Magnetization steps of spins 1/2 on an 11-site fragment of the face-centred cubic lattice

All 11 sites have spin s = 1/2. H = Σ J Sᵢ·Sⱼ over 21 bonds:
J = 1 on the path 7–8–…–11, 1–2, 1–4, 1–5, 1–6, 2–3, 2–5, 2–6, 3–6, 4–5, 4–7, 4–8, 5–6, 5–8, 7–9, 7–10, 8–10, 9–11
Bound the lowest energy E(S) of each total spin. With M the total Sᶻ, which M are provably the ground state's in H − hM?

Bounds on E(S) are rounded outwards (lower ones down, upper ones up), and the largest ε is rounded up. Gaps, steps and percentages come from the printed numbers.

The polarized state has E(11/2) = 21×0.25 = 5.25. A magnon Σ uᵢS⁻ᵢ lowers this by ε if εuᵢ = Σⱼ J sⱼ(uᵢ − uⱼ). Here Σⱼ J sⱼ is 2 on {1,2,4,6,7,9,10}, 1 on {3,11} and 2.5 on {5,8}, which leads to ε(ε − 2)(ε − 5/2)³(ε² − 4ε + 11/4)(ε⁴ − (15/2)ε³ + (73/4)ε² − (123/8)ε + 11/4) = 0. The largest ε is the top root of ε⁴ − (15/2)ε³ + (73/4)ε² − (123/8)ε + 11/4, just under 3.3429. Magnons are bosons whose hard cores and SᶻSᶻ repulsion (J > 0) only raise the energy, so E(11/2 − k) ≥ 5.25 − 3.3429k, and ε is the saturation field.

For S = 7/2, split H − 3M into solvable pieces, whose minima add up to a lower bound. S(A) sums the spins on the sites A, and a ⊗ b → c gives the sizes of two spins and of their sum. M′ is a piece's own M:
  S₁·S₄ − M′ is least at 1/2 ⊗ 1/2 → 0: −0.75 − 1×0 = −0.75; likewise S₄·S₇
  S₂·S₃ − M′ is least at 1/2 ⊗ 1/2 → 0: −0.75 − 1×0 = −0.75; likewise S₃·S₆, S₉·S₁₁ and S₁₀·S₁₁
  0.5 S(4,5,8)² − M′ is least at spin 1/2: 0.5×0.75 − 1×(1/2) = −0.125
  0.5 S(1,2,5,6)² − 2M′ is least at spin 1: 0.5×2 − 2×1 = −1; likewise S(7,8,9,10)²
The pieces' fields total 2 + 1 = 3 on 1, 2, 5…10; 2×1 = 2 on 3, 11; 3×1 = 3 on 4. The field missing on single spins costs at most 2×1×(1/2) = 1. Subtract the squares' s(s+1) terms, 4.125. The sum is −2×0.75 − 4×0.75 − 0.125 − 2×1 − 1 − 4.125 = −11.75, so at M = S, E(S) ≥ −11.75 + 3S.

A moment bound minimizes ⟨H⟩ requiring only ⟨O†O⟩ ≥ 0 for spin polynomials O of a given degree (at degree 3, scalars and vectors on connected sites), and that S² acts as S(S+1) in the moments used. From degree 2 it also uses two facts about a sector's lowest state: ⟨[H, Sᵢ·Sⱼ×Sₖ]⟩ = 0, and ⟨[O, [H, O]]⟩ ≥ 0 for O = Σ c Sᵢ·Sⱼ. At S = 7/2 the sizes are 21 (<0.1 s), 277 (0.2 s) and 762 (0.7 s) moments. Certified bounds on E(S), with the pieces retuned for each S:
S | multiplets | magnons ≥ | pieces ≥ | degree 1 ≥ | degree 2 ≥ | degree 3 ≥ | trial ≤
9/2 | 10 | 1.907 | 1.750 | −2.257 | 1.891 | 1.907 | 1.908
7/2 | 44 | −1.436 | −1.250 | −4.589 | −0.763 | −0.662 | −0.637
5/2 | 110 | −4.779 | −3.750 | −6.391 | −2.842 | −2.692 | −2.612
3/2 | 165 | −8.122 | −5.750 | −7.673 | −4.343 | −4.208 | −4.168
1/2 | 132 | −11.465 | −6.375 | −8.440 | −5.224 | −5.186 | −5.185

Relative to the spectrum's width, about 5.25 + 5.185 = 10.435, the worst gaps to the trial energies are 60% for magnons (at S = 1/2), 15% for pieces (at S = 3/2), 40% for degree 1 (at S = 9/2), 2.2% for degree 2 (at S = 5/2) and 0.77% for degree 3 (at S = 5/2).

M = S is lowest wherever its trial energy − hS is below the lower bound − hS′ of every other spin S′. That proves these steps below saturation:
  M = 1/2 between h = 0 and −4.208 + 5.185 = 0.977
  M = 3/2 between h = −4.168 + 5.186 = 1.018 and −2.692 + 4.168 = 1.476
  M = 5/2 between h = −2.612 + 4.208 = 1.596 and −0.662 + 2.612 = 1.95
  M = 7/2 between h = −0.637 + 2.692 = 2.055 and 1.907 + 0.637 = 2.544
  M = 9/2 between h = 1.908 + 0.662 = 2.57 and 5.25 − 1.908 = 3.342
The widest of these, at 1/11 of the full M, spans 29% of the saturation field.